Ising trimerized chain, with J₁, J₂, J₃, J₄ and h

Each cell of an infinite trimerized chain has spins a, b and c, each ±1. A prime marks a spin of the previous cell. The energy is the sum over cells of w = J₁(ab + bc) + J₂ac′ + J₃ac + J₄abc − h(a + b + c). Bound the least energy per cell, E₀, over all sequences, for (J₁, J₂, J₃, J₄, h) = (−4, 4, 2, −1, 2), (3, 2, −1, 4, 6) and (1, 4, −1, 1, 2).

A sequence is a walk v → v′ on 8 states, the last cell, and w(x) is the cost of appending x. For any function u, u(v′) − u(v) telescopes, so E₀ ≥ min [w + u(v′) − u(v)] over all steps. Any cycle's mean cost is an upper bound, and the best u reaches the minimum mean cycle.

For (−4, 4, 2, −1, 2), no step is cheaper than appending +++ to ++−, so E₀ ≥ −8 − 4 + 2 − 1 − 6 = −17. Let fₖ(v) = min [w + fₖ₋₁(v′)], with f₀ = 0, be the least cost of k steps from v.

v | w(+++) | w(++−) | w(+−+) | w(+−−) | w(−++) | w(−+−) | w(−−+) | w(−−−) | f₁ | f₂ | f₃ | f₄
+++ | −9 | 1 | 13 | 3 | −7 | 7 | −5 | −3 | −9 | −20 | −29 | −40
++− | −17 | −7 | 5 | −5 | 1 | 15 | 3 | 5 | −17 | −26 | −37 | −46
+−+ | −9 | 1 | 13 | 3 | −7 | 7 | −5 | −3 | −9 | −20 | −29 | −40
+−− | −17 | −7 | 5 | −5 | 1 | 15 | 3 | 5 | −17 | −26 | −37 | −46
−++ | −9 | 1 | 13 | 3 | −7 | 7 | −5 | −3 | −9 | −20 | −29 | −40
−+− | −17 | −7 | 5 | −5 | 1 | 15 | 3 | 5 | −17 | −26 | −37 | −46
−−+ | −9 | 1 | 13 | 3 | −7 | 7 | −5 | −3 | −9 | −20 | −29 | −40
−−− | −17 | −7 | 5 | −5 | 1 | 15 | 3 | 5 | −17 | −26 | −37 | −46

Cutting the walk into free pieces of k steps gives E₀ ≥ min fₖ/k = −17, −13, −37/3, −23/2. Karp's algorithm finds the cycle (+++ −−−), which gives E₀ ≤ −10, leaving gaps of 28%, 12%, 9.3%, 6.0%. Gaps are relative to the full range of the energy per cell, from the minimum to the maximum mean cycle, 25. Take u = min [fₖ + 10k] over k = 0 to 4. Then no excess Δ = w + u(v′) − u(v) + 10 is negative:

v | u | Δ(+++) | Δ(++−) | Δ(+−+) | Δ(+−−) | Δ(−++) | Δ(−+−) | Δ(−−+) | Δ(−−−)
+++ | 0 | 1 | 4 | 23 | 6 | 3 | 10 | 5 | 0
++− | −7 | 0 | 3 | 22 | 5 | 18 | 25 | 20 | 15
+−+ | 0 | 1 | 4 | 23 | 6 | 3 | 10 | 5 | 0
+−− | −7 | 0 | 3 | 22 | 5 | 18 | 25 | 20 | 15
−++ | 0 | 1 | 4 | 23 | 6 | 3 | 10 | 5 | 0
−+− | −7 | 0 | 3 | 22 | 5 | 18 | 25 | 20 | 15
−−+ | 0 | 1 | 4 | 23 | 6 | 3 | 10 | 5 | 0
−−− | −7 | 0 | 3 | 22 | 5 | 18 | 25 | 20 | 15

Δ vanishes along −−− → +++ → −−−, which repeats (+++ −−−), so E₀ = 2J₁ − J₂ + J₃ = −10. No other cycle ties. A cheapest fault, …(+++ −−−) +++ +++ −−− (+++ −−−)…, pays 1 on +++ → +++. Now vary J₄ alone. As E₀ is concave, certificates at the crossings and limits (not shown) prove the whole table.

a ground state | E₀ | range
(+++) | J₄ − 8 | J₄ ≤ −2
(+++ −−−) | −10 | −2 ≤ J₄ ≤ 2
(++−) | −8 − J₄ | J₄ ≥ 2

For (3, 2, −1, 4, 6), no step is cheaper than appending +−+ to ++−, so E₀ ≥ −6 − 2 − 1 − 4 − 6 = −19.

v | w(+++) | w(++−) | w(+−+) | w(+−−) | w(−++) | w(−+−) | w(−−+) | w(−−−) | f₁ | f₂ | f₃ | f₄
+++ | −7 | −7 | −15 | 13 | −11 | 1 | 9 | 17 | −15 | −30 | −45 | −60
++− | −11 | −11 | −19 | 9 | −7 | 5 | 13 | 21 | −19 | −34 | −49 | −64
+−+ | −7 | −7 | −15 | 13 | −11 | 1 | 9 | 17 | −15 | −30 | −45 | −60
+−− | −11 | −11 | −19 | 9 | −7 | 5 | 13 | 21 | −19 | −34 | −49 | −64
−++ | −7 | −7 | −15 | 13 | −11 | 1 | 9 | 17 | −15 | −30 | −45 | −60
−+− | −11 | −11 | −19 | 9 | −7 | 5 | 13 | 21 | −19 | −34 | −49 | −64
−−+ | −7 | −7 | −15 | 13 | −11 | 1 | 9 | 17 | −15 | −30 | −45 | −60
−−− | −11 | −11 | −19 | 9 | −7 | 5 | 13 | 21 | −19 | −34 | −49 | −64

So E₀ ≥ min fₖ/k = −19, −17, −49/3, −16. Karp's algorithm finds the cycle (+−+), which gives E₀ ≤ −15, leaving gaps of 11%, 5.6%, 3.7%, 2.8%. Gaps are relative to the full range, 36. Take u = min [fₖ + 15k] over k = 0 to 4. Then no excess Δ = w + u(v′) − u(v) + 15 is negative:

v | u | Δ(+++) | Δ(++−) | Δ(+−+) | Δ(+−−) | Δ(−++) | Δ(−+−) | Δ(−−+) | Δ(−−−)
+++ | 0 | 8 | 4 | 0 | 24 | 4 | 12 | 24 | 28
++− | −4 | 8 | 4 | 0 | 24 | 12 | 20 | 32 | 36
+−+ | 0 | 8 | 4 | 0 | 24 | 4 | 12 | 24 | 28
+−− | −4 | 8 | 4 | 0 | 24 | 12 | 20 | 32 | 36
−++ | 0 | 8 | 4 | 0 | 24 | 4 | 12 | 24 | 28
−+− | −4 | 8 | 4 | 0 | 24 | 12 | 20 | 32 | 36
−−+ | 0 | 8 | 4 | 0 | 24 | 4 | 12 | 24 | 28
−−− | −4 | 8 | 4 | 0 | 24 | 12 | 20 | 32 | 36

Δ vanishes along +−+ → +−+, which repeats (+−+), so E₀ = J₂ + J₃ − 2J₁ − J₄ − h = −15. No other cycle ties. A cheapest fault, …(+−+) ++− +−+ (+−+)…, pays 4 on +−+ → ++−. Now vary h ≥ 0 alone.

a ground state | E₀ | range
(+−+) | −9 − h | 0 ≤ h ≤ 10
(+++) | 11 − 3h | h ≥ 10

For (1, 4, −1, 1, 2), no step is cheaper than appending +−+ to ++−, so E₀ ≥ −2 − 4 − 1 − 1 − 2 = −10.

v | w(+++) | w(++−) | w(+−+) | w(+−−) | w(−++) | w(−+−) | w(−−+) | w(−−−) | f₁ | f₂ | f₃ | f₄
+++ | 0 | 2 | −2 | 8 | −6 | −4 | 0 | 2 | −6 | −14 | −20 | −28
++− | −8 | −6 | −10 | 0 | 2 | 4 | 8 | 10 | −10 | −16 | −24 | −30
+−+ | 0 | 2 | −2 | 8 | −6 | −4 | 0 | 2 | −6 | −14 | −20 | −28
+−− | −8 | −6 | −10 | 0 | 2 | 4 | 8 | 10 | −10 | −16 | −24 | −30
−++ | 0 | 2 | −2 | 8 | −6 | −4 | 0 | 2 | −6 | −14 | −20 | −28
−+− | −8 | −6 | −10 | 0 | 2 | 4 | 8 | 10 | −10 | −16 | −24 | −30
−−+ | 0 | 2 | −2 | 8 | −6 | −4 | 0 | 2 | −6 | −14 | −20 | −28
−−− | −8 | −6 | −10 | 0 | 2 | 4 | 8 | 10 | −10 | −16 | −24 | −30

So E₀ ≥ min fₖ/k = −10, −8, −8, −15/2. Karp's algorithm finds the cycle (+−+ −+−), which gives E₀ ≤ −7, leaving gaps of 18%, 5.9%, 5.9%, 2.9%. Gaps are relative to the full range, 17. Take u = min [fₖ + 7k] over k = 0 to 4. Then no excess Δ = w + u(v′) − u(v) + 7 is negative:

v | u | Δ(+++) | Δ(++−) | Δ(+−+) | Δ(+−−) | Δ(−++) | Δ(−+−) | Δ(−−+) | Δ(−−−)
+++ | 0 | 7 | 6 | 5 | 12 | 1 | 0 | 7 | 6
++− | −3 | 2 | 1 | 0 | 7 | 12 | 11 | 18 | 17
+−+ | 0 | 7 | 6 | 5 | 12 | 1 | 0 | 7 | 6
+−− | −3 | 2 | 1 | 0 | 7 | 12 | 11 | 18 | 17
−++ | 0 | 7 | 6 | 5 | 12 | 1 | 0 | 7 | 6
−+− | −3 | 2 | 1 | 0 | 7 | 12 | 11 | 18 | 17
−−+ | 0 | 7 | 6 | 5 | 12 | 1 | 0 | 7 | 6
−−− | −3 | 2 | 1 | 0 | 7 | 12 | 11 | 18 | 17

Δ vanishes along −+− → +−+ → −+−, which repeats (+−+ −+−), so E₀ = J₃ − 2J₁ − J₂ = −7. No other cycle ties. A cheapest fault, …(+−+ −+−) ++− +−+ −+− (+−+ −+−)…, pays 1 on −+− → ++−. Now vary J₄ alone.

a ground state | E₀ | range
(+++ −+−) | J₄ − 7 | J₄ ≤ 0
(+−+ −+−) | −7 | 0 ≤ J₄ ≤ 2
(++−) | −5 − J₄ | J₄ ≥ 2